Bazley against Temple for masses 2, 1 and 50 and charges −1/2, −1 and 20

In the 3D continuum (ħ = 1), three particles with masses 2, 1 and 50 and charges −1/2, −1 and 20 have
H = p₁²/4 + p₂²/2 + p₃²/100 + 1/(2r₁₂) − 10/r₁₃ − 20/r₂₃.
E is the bottom of the spectrum at zero total momentum.

Final and intermediate bounds are rounded outwards (lower ones down, upper ones up), with the masses around a fixed centre rounded up. Gaps come from the printed bounds.

1. Bazley's projection. Dropping p₃²/100 leaves the masses 2 and 1 around a fixed centre. Without 1/(2r₁₂) the ground state is exp(−20r₁₃ − 20r₂₃), at −100 − 200 = −300, and the next level is 75 higher. That alone gives E ≥ −300. The bare ground state has ⟨r₁₂⟩ = 35/(16·20) = 7/64, so by Cauchy–Schwarz 1/(2r₁₂) is at least (1/2)/(7/64) times its projector. That lifts this one state and leaves the next level where it is.
E ≥ −300 + min((1/2)/(7/64), 75) = −2068/7 ≥ −295.429. It also shows that H's second level is at least −225.

2. Unscreened exponents. For ψ = exp(−19.2r₁₃ − 19.6r₂₃),
Hψ/ψ = −291.768 − 0.016/r₁₃ − 0.008/r₂₃ + 1/(2r₁₂) − 7.5264·cos θ, with θ the angle at 3.
1/r₁₃ has mean and standard deviation 19.2, and 1/r₂₃ has 19.6; cos θ has mean 0 and variance 1/3. These are independent. Particle 2's cloud has the potential 1/r − (19.6 + 1/r)e^(−39.2r), and ⟨1/r₁₂²⟩ = ∫k dk/((1 + k²/1474.56)(1 + k²/1536.64))².
⟨1/r₁₂⟩ = 19.2·19.6·(19.2² + 3·19.2·19.6 + 19.6²)/38.8³ ≈ 12.12345
⟨1/r₁₂²⟩ = 2·376.32²·752.8/15.52² − 8·376.32⁴·ln(19.6/19.2)/15.52³ ≈ 250.8480, so Var(1/r₁₂) ≈ 103.87
⟨1/(r₁₂r₁₃)⟩ = 19.2²·19.6·58.4/38.8² ≈ 280.2902, so their covariance is about 47.520
⟨1/(r₁₂r₂₃)⟩ = 19.6²·19.2·58/38.8² ≈ 284.1698, so their covariance is about 46.550
⟨cos θ/r₁₂⟩ = 376.32²/38.8³ ≈ 2.4245
H's mean is −291.768 − 0.016·19.2 − 0.008·19.6 + (1/2)·12.12345, between −286.171 and −286.170, so E ≤ −286.170. Its variance, about (0.016·19.2)² + (0.008·19.6)² + 7.5264²/3 + (1/4)·103.87 − 0.016·47.520 − 0.008·46.550 − 7.5264·2.4245, is at most 25.59.
Temple's inequality, mean − variance/(second level − mean), gives E ≥ −286.171 − 25.59/(286.170 − 225) ≥ −286.590.

3. Screened exponents. For ψ = exp(−19r₁₃ − 19.5r₂₃),
Hψ/ψ = −287.7875 − 0.12/r₁₃ − 0.11/r₂₃ + 1/(2r₁₂) − 7.41·cos θ.
1/r₁₃ has mean and standard deviation 19, and 1/r₂₃ has 19.5.
⟨1/r₁₂⟩ = 19·19.5·(19² + 3·19·19.5 + 19.5²)/38.5³ ≈ 12.02882
⟨1/r₁₂²⟩ = 2·370.5²·741.25/19.25² − 8·370.5⁴·ln(19.5/19)/19.25³ ≈ 246.9500, so Var(1/r₁₂) ≈ 102.26
⟨1/(r₁₂r₁₃)⟩ = 19²·19.5·58/38.5² ≈ 275.4535, so their covariance is about 46.906
⟨1/(r₁₂r₂₃)⟩ = 19.5²·19·57.5/38.5² ≈ 280.2652, so their covariance is about 45.703
⟨cos θ/r₁₂⟩ = 370.5²/38.5³ ≈ 2.4054
H's mean is −287.7875 − 0.12·19 − 0.11·19.5 + (1/2)·12.02882, between −286.199 and −286.198, so E ≤ −286.198. Its variance, about (0.12·19)² + (0.11·19.5)² + 7.41²/3 + (1/4)·102.26 − 0.12·46.906 − 0.11·45.703 − 7.41·2.4054, is at most 25.19.
Temple's inequality gives E ≥ −286.199 − 25.19/(286.198 − 225) ≥ −286.611.

4. Retuned exponents, aimed at Temple's bound. For ψ = exp(−19.1r₁₃ − 19.55r₂₃),
Hψ/ψ = −289.773875 − 0.068/r₁₃ − 0.059/r₂₃ + 1/(2r₁₂) − 7.4681·cos θ.
1/r₁₃ has mean and standard deviation 19.1, and 1/r₂₃ has 19.55.
⟨1/r₁₂⟩ = 19.1·19.55·(19.1² + 3·19.1·19.55 + 19.55²)/38.65³ ≈ 12.07616
⟨1/r₁₂²⟩ = 2·373.405²·747.0125/17.3925² − 8·373.405⁴·ln(19.55/19.1)/17.3925³ ≈ 248.8962, so Var(1/r₁₂) ≈ 103.06
⟨1/(r₁₂r₁₃)⟩ = 19.1²·19.55·58.2/38.65² ≈ 277.8673, so their covariance is about 47.213
⟨1/(r₁₂r₂₃)⟩ = 19.55²·19.1·57.75/38.65² ≈ 282.2149, so their covariance is about 46.126
⟨cos θ/r₁₂⟩ = 373.405²/38.65³ ≈ 2.4150
H's mean is −289.773875 − 0.068·19.1 − 0.059·19.55 + (1/2)·12.07616, between −286.189 and −286.188, so E ≤ −286.188. Its variance, about (0.068·19.1)² + (0.059·19.55)² + 7.4681²/3 + (1/4)·103.06 − 0.068·47.213 − 0.059·46.126 − 7.4681·2.4150, is at most 23.41.
Temple's inequality gives E ≥ −286.189 − 23.41/(286.188 − 225) ≥ −286.572.

Result: −286.572 ≤ E ≤ −286.198. Relative to the trial state's total binding, 286.198, the gaps are 4.8% (no repulsion), 3.2% (Bazley), 0.14% (Temple, unscreened exponents), 0.14% (Temple, screened exponents) and 0.13% (Temple, retuned exponents). A large basis gives −286.227 (uncertified), 0.345 above the lower bound and 0.029 below the upper. By Eckart's inequality, the ground state's weight in exp(−19r₁₃ − 19.5r₂₃) is at least (286.198 − 225)/(286.572 − 225) ≥ 0.9939.

Second case. Three particles with masses 2, 1 and 50 and charges −3/4, −1 and 20 have
H = p₁²/4 + p₂²/2 + p₃²/100 + 3/(4r₁₂) − 15/r₁₃ − 20/r₂₃.

1. Bazley's projection. Since p₃² = (p₁ + p₂)² = p₁²/3 − p₂²/2 + (3/2)((2/3)p₁ + p₂)², the kinetic energy is at least that of masses 1.98 and 1.02 around a fixed centre. Without 3/(4r₁₂) the ground state is exp(−29.7r₁₃ − 20.4r₂₃), at −891/4 − 204 = −1707/4, and the next level is 153 higher. That alone gives E ≥ −426.75. The bare ground state has ⟨r₁₂⟩ = 3/59.4 + 3/40.8 − (3·29.7² + 7·29.7·20.4 + 3·20.4²)/(2·50.1³) ≤ 0.09169, so by Cauchy–Schwarz 3/(4r₁₂) is at least (3/4)/0.09169 times its projector.
E ≥ −1707/4 + min((3/4)/0.09169, 153) ≥ −418.58. It also shows that H's second level is at least −273.75.

2. Unscreened exponents. For ψ = exp(−28.8r₁₃ − 19.6r₂₃),
Hψ/ψ = −411.576 − 0.024/r₁₃ − 0.008/r₂₃ + 3/(4r₁₂) − 11.2896·cos θ, with θ the angle at 3.
1/r₁₃ has mean and standard deviation 28.8, and 1/r₂₃ has 19.6; cos θ has mean 0 and variance 1/3. These are independent. Particle 2's cloud has the potential 1/r − (19.6 + 1/r)e^(−39.2r), and ⟨1/r₁₂²⟩ = ∫k dk/((1 + k²/3317.76)(1 + k²/1536.64))².
⟨1/r₁₂⟩ = 28.8·19.6·(28.8² + 3·28.8·19.6 + 19.6²)/48.4³ ≈ 14.47316
⟨1/r₁₂²⟩ = 2·564.48²·1213.6/445.28² − 8·564.48⁴·ln(28.8/19.6)/445.28³ ≈ 360.0882, so Var(1/r₁₂) ≈ 150.62
⟨1/(r₁₂r₁₃)⟩ = 28.8²·19.6·68/48.4² ≈ 471.9101, so their covariance is about 55.083
⟨1/(r₁₂r₂₃)⟩ = 19.6²·28.8·77.2/48.4² ≈ 364.6122, so their covariance is about 80.938
⟨cos θ/r₁₂⟩ = 564.48²/48.4³ ≈ 2.8104
H's mean is −411.576 − 0.024·28.8 − 0.008·19.6 + (3/4)·14.47316, between −401.57 and −401.56, so E ≤ −401.56. Its variance, about (0.024·28.8)² + (0.008·19.6)² + 11.2896²/3 + (9/16)·150.62 − 0.036·55.083 − 0.012·80.938 − 16.9344·2.8104, is at most 77.17.
Temple's inequality, mean − variance/(second level − mean), gives E ≥ −401.57 − 77.17/(401.56 − 273.75) ≥ −402.18.

3. Screened exponents. For ψ = exp(−28.6r₁₃ − 19.3r₂₃),
Hψ/ψ = −402.6395 − 0.128/r₁₃ − 0.314/r₂₃ + 3/(4r₁₂) − 11.0396·cos θ.
1/r₁₃ has mean and standard deviation 28.6, and 1/r₂₃ has 19.3.
⟨1/r₁₂⟩ = 28.6·19.3·(28.6² + 3·28.6·19.3 + 19.3²)/47.9³ ≈ 14.29589
⟨1/r₁₂²⟩ = 2·551.98²·1190.45/445.47² − 8·551.98⁴·ln(28.6/19.3)/445.47³ ≈ 351.4308, so Var(1/r₁₂) ≈ 147.06
⟨1/(r₁₂r₁₃)⟩ = 28.6²·19.3·67.2/47.9² ≈ 462.3678, so their covariance is about 53.505
⟨1/(r₁₂r₂₃)⟩ = 19.3²·28.6·76.5/47.9² ≈ 355.1984, so their covariance is about 79.288
⟨cos θ/r₁₂⟩ = 551.98²/47.9³ ≈ 2.7723
H's mean is −402.6395 − 0.128·28.6 − 0.314·19.3 + (3/4)·14.29589, between −401.64 and −401.63, so E ≤ −401.63. Its variance, about (0.128·28.6)² + (0.314·19.3)² + 11.0396²/3 + (9/16)·147.06 − 0.192·53.505 − 0.471·79.288 − 16.5594·2.7723, is at most 79.95.
Temple's inequality gives E ≥ −401.64 − 79.95/(401.63 − 273.75) ≥ −402.27.

4. Retuned exponents, aimed at Temple's bound. For ψ = exp(−28.8r₁₃ − 19.5r₂₃),
Hψ/ψ = −409.5819 − 0.024/r₁₃ − 0.11/r₂₃ + 3/(4r₁₂) − 11.232·cos θ.
1/r₁₃ has mean and standard deviation 28.8, and 1/r₂₃ has 19.5.
⟨1/r₁₂⟩ = 28.8·19.5·(28.8² + 3·28.8·19.5 + 19.5²)/48.3³ ≈ 14.4264
⟨1/r₁₂²⟩ = 2·561.6²·1209.69/449.19² − 8·561.6⁴·ln(28.8/19.5)/449.19³ ≈ 357.832, so Var(1/r₁₂) ≈ 149.71
⟨1/(r₁₂r₁₃)⟩ = 28.8²·19.5·67.8/48.3² ≈ 470.062, so their covariance is about 54.582
⟨1/(r₁₂r₂₃)⟩ = 19.5²·28.8·77.1/48.3² ≈ 361.928, so their covariance is about 80.613
⟨cos θ/r₁₂⟩ = 561.6²/48.3³ ≈ 2.7991
H's mean is −409.5819 − 0.024·28.8 − 0.11·19.5 + (3/4)·14.4264, between −401.60 and −401.59, so E ≤ −401.59. Its variance, about (0.024·28.8)² + (0.11·19.5)² + 11.232²/3 + (9/16)·149.71 − 0.036·54.582 − 0.165·80.613 − 16.848·2.7991, is at most 68.92.
Temple's inequality gives E ≥ −401.60 − 68.92/(401.59 − 273.75) ≥ −402.14.

Result: −402.14 ≤ E ≤ −401.63. Relative to the trial state's total binding, 401.63, the gaps are 6.3% (no repulsion), 4.2% (Bazley), 0.14% (Temple, unscreened exponents), 0.16% (Temple, screened exponents) and 0.13% (Temple, retuned exponents). A large basis gives −401.68 (uncertified). By Eckart's inequality, the ground state's weight in exp(−28.6r₁₃ − 19.3r₂₃) is at least (401.63 − 273.75)/(402.14 − 273.75) ≥ 0.9960.